The dipole moment μ_z of CH₂CHCHS from density matrices under an energy cap

C₃H₄S is the planar all-trans zigzag CH₂–CH–CH–S, numbered 1 to 4 in that order. Its chain bonds lie in the yz plane at ±30° to +y, with the even atoms towards +z, and all its angles are 120°. It has C1–C2 = 1.35, C2–C3 = 1.45, C3–S4 = 1.64 and C–H = 1.09 Å. Ĥ is the Coulomb Hamiltonian of 4 π electrons (34 more are frozen) in 4 orbitals: π₁² π₂² of Hartree–Fock (RHF) in cc-pVDZ, and the 2 virtual π combinations closest to the STO-3G space. Its rounded integrals define a finite-basis problem, not the continuum one. Energies are in mEh, with totals counted from E(RHF) = −513.427 Eh. The Fock levels are π₁ −466 (33% on C2), π₂ −348 (45% on S4), π₃ 116 (38% on C3) and π₄ 322 (46% on C2). Percentages are uncertified weights of orbitals on atoms and, below, of vectors in excitations i → a of the RHF determinant (only the largest are listed).

ψ is the lowest of 20 ¹A′ states (in Cs), and A is the dipole moment μ_z, Σqz over all charges q, about the centre of nuclear charge (in D). Operators are projected on these states. Enclose ⟨A⟩ in ψ by semidefinite programs over the 86 elements of the one- and two-electron density matrices, given the electron number N, the spin S and an upper bound U on the energy. Bounds are rounded outwards. Widths are taken from the printed bounds; other table entries, intermediate steps and diagnostics use unrounded values.

The one-electron matrix of A has the rounded eigenvalues −1.51, −1.19, 2, 2.26, and the frozen electrons add −1.77. Filling the unrounded ones from either end with 2 pairs gives A₋ = −7.2 ≤ A ≤ A₊ = 6.8. Shell by shell, RHF gives −1.7705 (frozen electrons) + 2×0.3771 (π₁) − 2×0.0719 (π₂) ≈ −1.160. Every state has ⟨O†O⟩ ≥ 0 for O ~ aa (D), a†a† (Q) and a†a (G), and ⟨O†O + OO†⟩ ≥ 0 for aaa (T1) and a†aa (T2). For O ~ a†a that keep its spin and spatial symmetry, the eigenstate ψ also obeys 6 Brillouin equations ⟨[Ĥ, O]⟩ = 0 (B) and, being the lowest, stability, ⟨[O†, [Ĥ, O]]⟩ ≥ 0 (St). So ⟨A⟩ lies between the extremes of A over all density matrices that pass these tests and have ⟨Ĥ⟩ ≤ U; no gap is needed. With U = −47.82, from full CI, verified dual solutions give these intervals, whose widths are in units of 0.327, the distance from RHF's −1.160 to the uncertified true −0.833:
conditions | largest block | seconds | energy ≥ | ⟨A⟩ | width
D and occupations ≤ 2 | 10 | 0.11 | −468 | [−7.2, 6.3] | 41
DQ | 10 | 0.11 | −67 | [−2.0, 0.4] | 7.3
DQG | 16 | 0.18 | −49.5 | [−1.18, −0.49] | 2.1
DQG + B | 16 | 0.22 | −49.5 | [−0.92, −0.74] | 0.55
DQG + T1 + T2 | 64 | 0.75 | −47.823 | [−0.846, −0.820] | 0.080
DQG + T1 + T2 + B | 64 | 1.0 | −47.823 | [−0.8364, −0.8299] | 0.020

B removes 74% of the DQG width. It cannot raise the energy bound, since the relaxed set is closed under orbital rotations. T1 and T2 take the distance from that bound to U from 1.68 to 0.003, for which a square-root law predicts a width of 0.69×√(0.003/1.68) ≈ 0.029; it is 0.026. Keeping occupations between 0 and 2, DQG + B gives [−0.95, −0.69] without D, [−0.94, −0.71] without Q and [−1.04, −0.48] without G.

On states of this N and S, with the squares O†O sorted by O's spin, the DQG certificates read, with rounded multipliers, A + 1.18 ⪰ 0.109(U − Ĥ) + squares, whose mean in ψ includes 29% from singlet Q, 26% from triplet G and 22% from singlet D; and −0.49 − A ⪰ 0.106(U − Ĥ) + squares, whose mean in ψ includes 32% from singlet D, 28% from singlet Q and 19% from singlet G. DQG's extreme one-electron density matrices (uncertified) differ most in:
element | of A | at the minimum | in ψ | at the maximum
π₂–π₃ | 1.59 | 0.003 | 0.062 | 0.108
π₁–π₄ | 1.69 | −0.028 | 0.011 | 0.051
π₁–π₃ | 0.57 | −6×10⁻⁶ | 0.009 | 0.038
π₃ | 0.82 | 0.086 | 0.101 | 0.113
The minimum has |⟨[Ĥ, O]⟩| = 59 for the rotation of π₁ into π₄, and a violated doublet T2 condition, led by a†(π₂) a(π₃) a(π₁). The maximum has |⟨[Ĥ, O]⟩| = 60 for the rotation of π₁ into π₄, and a violated doublet T2 condition, led by a†(π₂) a(π₃) a(π₁).

Looser caps give these intervals, beside the extremes over genuine states under the same cap:
cap U | all ¹A′ states (uncertified) | DQG | DQG + B | DQG + B + St
none | – | [−7.2, 6.8] | [−4.1, 4.0] | [−2.7, 2.0]
0 (RHF) | [−2.8, 1.0] | [−2.9, 1.1] | [−1.27, −0.30] | [−1.27, −0.30]
−46.2 (CISD) | [−1.18, −0.49] | [−1.33, −0.35] | [−0.96, −0.70] | [−0.96, −0.70]
−47.82 (full CI) | [−0.846, −0.821] | [−1.18, −0.49] | [−0.92, −0.74] | [−0.92, −0.74]

Under the RHF and CISD caps, DQG + B gives a narrower interval than perfect knowledge of which density matrices belong to states would. With no cap, B and St leave 34% of DQG's interval, and B alone 58%. The RHF value, −1.16011, is first excluded by DQG + B, and DQG + T1 + T2 + B proves that correlation in this space raises ⟨A⟩ by 0.3237 to 0.3303 D. ⟨A⟩ is negative, as DQG is the first to prove.